The scattering parameter of the tail (r − 2)²/r⁸ outside a hard core in four dimensions, ℓ = 0, bounded by its Born series

In the continuum in four dimensions, H = −∇² + g v(r) (ħ = 1, mass ½), with v(r) = (r − 2)²/r⁸ outside a hard core at r = 1, where the wavefunction vanishes. At zero energy and ℓ = 0 the radial function R approaches 1 − a/r². How tightly do N Born terms confine a at g = −115 and g = 800, and what changes with v divided by r²?

Bounds are rounded outwards (lower ones down, upper ones up), as is the limit on the eigenvalues x, but coefficients in formulas go to the nearest. Percentages, except shares of μ, come from the printed numbers.

Expand r²R = Σ(−g)ⁿfₙ from the free solution f₀ = r² − 1. Later orders are bounded and solve −fₙ₊₁″ + fₙ₊₁′/r = v fₙ with fₙ₊₁(1) = 0. Then a = 1 + m₀g − m₁g² + m₂g³ − …, with mₙ = fₙ₊₁(∞).

v f₀ = 1/r⁴ − 4/r⁵ + 3/r⁶ + 4/r⁷ − 4/r⁸
f₁ = 1/70 − 1/(8r²) + 4/(15r³) − 1/(8r⁴) − 4/(35r⁵) + 1/(12r⁶)
m₀ = 1/70 ≈ 0.01428571
v f₁ = 1/(70r⁶) − 2/(35r⁷) − 19/(280r⁸) + 23/(30r⁹) − 203/(120r¹⁰) + 61/(42r¹¹) + 17/(420r¹²) − 83/(105r¹³) + 1/(3r¹⁴)
f₂ = 307/8408400 − 1/(1680r⁴) + 2/(1225r⁵) + 19/(13440r⁶) − 23/(1890r⁷) + 203/(9600r⁸) − 61/(4158r⁹) − 17/(50400r¹⁰) + 83/(15015r¹¹) − 1/(504r¹²)
m₁ = 307/8408400 ≈ 0.00003651111
m₂ ≈ 2.333208×10⁻⁷, m₃ ≈ 1.600895×10⁻⁹, m₄ ≈ 1.106464×10⁻¹¹, m₅ ≈ 7.656010×10⁻¹⁴, m₆ ≈ 5.298589×10⁻¹⁶

These are moments of a positive measure μ on the eigenvalues x of the Birman–Schwinger kernel K = √v (−∇²)⁻¹ √v, and a − 1 = ∫ g dμ/(1 + gx). Here Tr K = 3/280 ≈ 0.010714 and Tr K² = 1531/30270240 ≈ 0.000050578, which exceeds each x², so 0 < x < 1/140. For g > −140, Jensen's inequality for dμ shows that 1 + (g/70)/(1 + 307g/120120) is below a for repulsion and above it for attraction. For x dμ it gives a ≤ 1 + g/70 − (307g²/8408400)/(1 + 0.00639041g). For (1 − 140x)dμ, whose mean is (m₁ − 140m₂)/(m₀ − 140m₁) ≈ 0.000419242, it gives a ≥ 1 + 0.00974620g/(1 + 0.000419242g) + 0.00453951g/(1 + g/140). With m₀m₂ − m₁² ≈ 2.0001×10⁻⁹, m₀m₃ − m₁m₂ ≈ 1.4351×10⁻¹¹ and m₁m₃ − m₂² ≈ 4.0118×10⁻¹⁵, the two-point Gauss rule sharpens the first formula to 1 + (g/70 + 0.0000659921g²)/(1 + 0.00717523g + 2.00582×10⁻⁶ g²). Decimals are shown rounded, while these formulas, the Born sums and the bounds use unrounded ones. The tables use such rules for N moments, fixing nodes at the ends of the range as needed (Radau, Lobatto), and gaps are relative to a − 1 as found by direct integration.

At g = −115 the sector has no bound state, since 115 < 140:
N | Born sum | lower | upper | gap
1 | −0.6429 | −8.20 | −0.64 | 196%
2 | −1.126 | −3.35 | −1.32 | 53%
3 | −1.481 | −3.11 | −2.46 | 17%
4 | −1.761 | −3.03 | −2.824 | 5.3%
5 | −1.983 | −2.912 | −2.8485 | 1.6%
6 | −2.160 | −2.8594 | −2.85078 | 0.22%
7 | −2.301 | −2.85132 | −2.8508812 | 0.011%
Direct integration (uncertified) gives −2.8508832, so the four-term sum misses by 28% and the Gauss rule by 0.70%.

At g = 800 the series diverges, its radius being below m₀/m₁ ≈ 391.3:
N | Born sum | lower | upper | gap
1 | 12.43 | 2.70 | 12.43 | 143%
2 | −10.94 | 4.75 | 8.95 | 62%
3 | 108.5 | 7.37 | 8.61 | 18%
4 | −547.2 | 7.68 | 8.23 | 8.1%
5 | 3078 | 7.727 | 7.875 | 2.2%
6 | −16990 | 7.8169 | 7.862 | 0.66%
7 | 94130 | 7.8185 | 7.82589 | 0.11%
Direct integration (uncertified) gives 7.82515, so the upper bound has 74% of the slack at N = 4.

With v divided by r²:
v f₀ = 1/r⁶ − 4/r⁷ + 3/r⁸ + 4/r⁹ − 4/r¹⁰
f₁ = 17/5040 − 1/(24r⁴) + 4/(35r⁵) − 1/(16r⁶) − 4/(63r⁷) + 1/(20r⁸)
m₀ = 17/5040 ≈ 0.003373016
m₁ ≈ 0.00001294601, m₂ ≈ 6.212537×10⁻⁸, m₃ ≈ 3.037054×10⁻¹⁰
Now Tr K = 37/5040 ≈ 0.0073413 and Tr K² = 20351/801964800 ≈ 0.000025376, so 0 < x < 1/198. For g > −198, 1 + 0.000961383g/(1 + 0.000796820g) + 0.00241163g/(1 + g/198) ≤ a ≤ 1 + 17g/5040 − 0.0000129460g²/(1 + 0.00479880g). At g = −115 that is 0.2166 ≤ a ≤ 0.2301, around the integrated 0.22451, a gap of 1.7% instead of 17%. The Gauss rule 1 + (17g/5040 + 4.75319×10⁻⁶ g²)/(1 + 0.00524729g + 1.72135×10⁻⁶ g²) gives a ≤ 0.22487. Numerically, the largest x is 1/203.7 instead of 1/144.5, and its share of μ 76% instead of 34%.